Beyond T2 with three-electron density matrices: FPN⁻ with P–F at 3 Å, (6e, 5o)

The model geometry is Cs, with these bond lengths in Å: P–N 1.51; P–F 1.76. Angle: F–P–N 115°. From there P–F is set to 3 Å, the pieces moving rigidly. H is the Coulomb Hamiltonian of 6 electrons in the 5 natural orbitals of a ¹A′ CASSCF/cc-pVDZ solution, with 13 inner orbitals (11 a′, 2 a″) kept full. This finite model is defined by its integrals in double precision, and its lower bounds say nothing about the continuum.

Orbitals (Cs labels; main atomic weights):
1 (a′): mixed; N 2s 43%, P 3s 27%
2 (a′): in-plane π(P–N); N 2p 58%, P 3p 39%
3 (a″): π(P–N); N 2p 53%, P 3p 46%
4 (a″): π*(P–N); P 3p 53%, N 2p 47%
5 (a′): in-plane π*(P–N); P 3p 55%, N 2p 42%

The determinant Φ with occupations |22200⟩ lies at −494.5434 hartree. E is H's lowest singlet eigenvalue, in millihartree (mEh) from there, and −E will be called the correlation energy. How much of the gap that the two-electron conditions leave do the four three-electron conditions close, and which of them matter?

Energy bounds are rounded outwards (lower ones down, upper ones up). The gaps and percentages that follow come from the printed numbers, and are rounded up where marked ≤.

⟨H⟩ is linear in the one- and two-electron density matrices (the moments), so its minimum under conditions that every state obeys is a lower bound, here certified in interval arithmetic. The minimizing moments are called the optimum. With annihilators a, occupations n = a†a and their total N, ⟨B†B⟩ ≥ 0 for any linear combination B of monomials aa (D), a†a† (Q) or a†a (G). For aaa (T1) or a†aa (T2), the three-electron terms cancel in ⟨B†B + BB†⟩ ≥ 0. The moments are spin-invariant, and obey the sum rules ⟨X(N − 6)⟩ = ⟨XS_z⟩ = 0 for X = 1 or a†a.

Full CI (28 ¹A′ functions) gives a state Ψ with the leading weights |22200⟩ 0.908, |21111⟩ 0.030, |22020⟩ 0.027, |20202⟩ 0.024, |20022⟩ 0.0038, |02220⟩ 0.0026. Ψ proves E ≤ −93.6496 and is numerically exact, so a lower bound's gap to that is its own slack. With two-electron moments alone:
conditions | E ≥ | gap | gap over −E | seconds
DQG | −97.76 | 4.1104 | 4.4% | 0.04
DQG+T1 | −96.29 | 2.6404 | 2.8% | 0.05
DQG+T1+T2 | −94.783 | 1.1334 | 1.2% | 0.2

T1 and T2 each ask only that a sum of two squares be positive. With three-electron moments as further unknowns, each square can be held positive alone: ⟨B†B⟩ ≥ 0 for B of type aaa (D3) and a†a†a† (Q3), which add up to T1, and a†aa (E3) and a†a†a (F3), which add up to T2. The sum rules, now also with X = a†a†aa, tie the 20 electron triples to the 15 pairs. The unknowns grow from 106 to 557, and the new conditions are matrices of these sizes, by spatial symmetry.
operators | a′ | a″
D3, Q3, spin 1/2 | 20 | 20
D3, Q3, spin 3/2 | 4 | 6
E3, F3, spin 1/2 | 63 | 62
E3, F3, spin 3/2 | 24 | 26

Each line below adds some of them to DQG+T1+T2. An eigenvalue is the least value of a condition's mean square over B with coefficients of norm 1, and the last column has those below −10⁻⁵ of the conditions left out, at the optimum found. That optimum is uncertified. Its three-electron moments do not enter ⟨H⟩ and need not be unique, so one violated inequality can sometimes be mended at no cost, even where the whole condition cannot.
added | E ≥ | gap over −E | share of the DQG+T1+T2 gap closed | seconds | eigenvalues
D3 and Q3 | −94.704 | 1.1% | 7.0% | 0.4 | E3 −0.0054, F3 −0.0059
E3 | −93.6694 | 0.021% | 98% | 0.6 | Q3 −0.00025, F3 −0.00041
F3 | −93.6497 | ≤ 0.00011% | 99.99% | 0.5 | –
E3 and F3 | −93.6497 | ≤ 0.00011% | 99.99% | 0.6 | –
all four | −93.6497 | ≤ 0.00011% | 99.99% | 0.6 | –

With D3 and Q3, the optimum violates F3, for example on orbitals 2 [in-plane π(P–N)], 3 [π(P–N)], 4 [π*(P–N)] and 5 [in-plane π*(P–N)]. Take B₁ = a†₄↓a†₅↑a₃↓, B₂ = a†₄↑a†₅↑a₃↑ and B₃ = a†₂↓a†₅↑a₅↓.
rounded mean of | Ψ | optimum
B₁†B₁ = n₃↓(1−n₄↓)(1−n₅↑) = n₃↓ − n₃↓n₄↓ − n₃↓n₅↑ + n₃↓n₄↓n₅↑ | 0.9184 | 0.9155
B₂†B₂ = n₃↑(1−n₄↑)(1−n₅↑) | 0.9119 | 0.9087
B₃†B₃ = (1−n₂↓)(1−n₅↑)n₅↓ | 0.0134 | 0.0139
B₁†B₂ = −(1−n₅↑)a†₃↓a†₄↑a₄↓a₃↑ | 0.0058 | 0.0054
B₁†B₃ = −(1−n₅↑)a†₂↓a†₃↓a₅↓a₄↓ | 0.0559 | 0.0606
B₂†B₃ = −(1−n₅↑)a†₂↓a†₃↑a₅↓a₄↑ | 0.0950 | 0.0991
For B = B₁ + 2B₂ − 16B₃, the last column gives ⟨B†B⟩ = 0.9155 + 4×0.9087 + 256×0.0139 + 4×0.0054 − 32×0.0606 − 64×0.0991 = −0.1513, against 0.1508 in Ψ. T2 lets this pass, because the optimum's ⟨BB†⟩ is about 3.2, which makes up for it. Imposing this 3×3 block alone gives E ≥ −94.523, closing 17% of the gap of that rung.

With E3, the optimum violates F3, for example on orbitals 1 [mixed], 2 [in-plane π(P–N)], 3 [π(P–N)], 4 [π*(P–N)] and 5 [in-plane π*(P–N)]. Take B₁ = a†₁↑a†₅↑a₂↓, B₂ = a†₂↑a†₅↑a₁↓ and B₃ = a†₃↑a†₄↑a₁↓.
rounded mean of | Ψ | optimum
B₁†B₁ = (1−n₁↑)n₂↓(1−n₅↑) = n₂↓ − n₁↑n₂↓ − n₂↓n₅↑ + n₁↑n₂↓n₅↑ | 0.002574 | 0.002556
B₂†B₂ = n₁↓(1−n₂↑)(1−n₅↑) | 0.002197 | 0.002197
B₃†B₃ = n₁↓(1−n₃↑)(1−n₄↑) | 0.002051 | 0.002046
B₁†B₂ = −(1−n₅↑)a†₂↑a†₂↓a₁↓a₁↑ | −0.001145 | −0.001079
B₁†B₃ = a†₂↓a₅↑a₁↑a†₃↑a†₄↑a₁↓ = −a†₂↓a†₃↑a†₄↑a₅↑a₁↓a₁↑ | −0.002084 | −0.002114
B₂†B₃ = n₁↓a†₃↑a†₄↑a₅↑a₂↑ | 0.001711 | 0.001692
For B = 2B₁ − B₂ + 3B₃, the last column gives ⟨B†B⟩ = 4×0.002556 + 0.002197 + 9×0.002046 + 4×0.001079 − 12×0.002114 − 6×0.001692 = −0.000369, against 0.000258 in Ψ. T2 lets this pass, because the optimum's ⟨BB†⟩ is about 0.20, which makes up for it. Imposing this 3×3 block alone gives E ≥ −93.6690, closing 2.0% of the gap of that rung.

The optima can be compared with Ψ. In this selection, n with no arrow counts both spins, and S is an orbital's spin.
rounded mean of | Ψ | all four | DQG+T1+T2 | DQG
n₁ | 1.990 | 1.990 | 1.990 | 1.989
n₂ | 1.912 | 1.912 | 1.909 | 1.904
n₃ | 1.907 | 1.907 | 1.904 | 1.897
n₄ | 0.099 | 0.099 | 0.101 | 0.108
n₅ | 0.092 | 0.092 | 0.096 | 0.102
a†₄↑a†₄↓a₃↓a₃↑ | −0.168 | −0.168 | −0.169 | −0.178
a†₅↑a†₅↓a₂↓a₂↑ | −0.160 | −0.160 | −0.162 | −0.169
a†₄↑a†₄↓a₁↓a₁↑ | −0.050 | −0.050 | −0.050 | −0.052
S₃·S₄ | −0.018 | −0.018 | −0.018 | −0.019
S₂·S₅ | −0.018 | −0.018 | −0.018 | −0.019

So −93.6497 ≤ E ≤ −93.6496. The three-electron conditions close the gap to 0.0001 mEh, for 3.0 times the run time.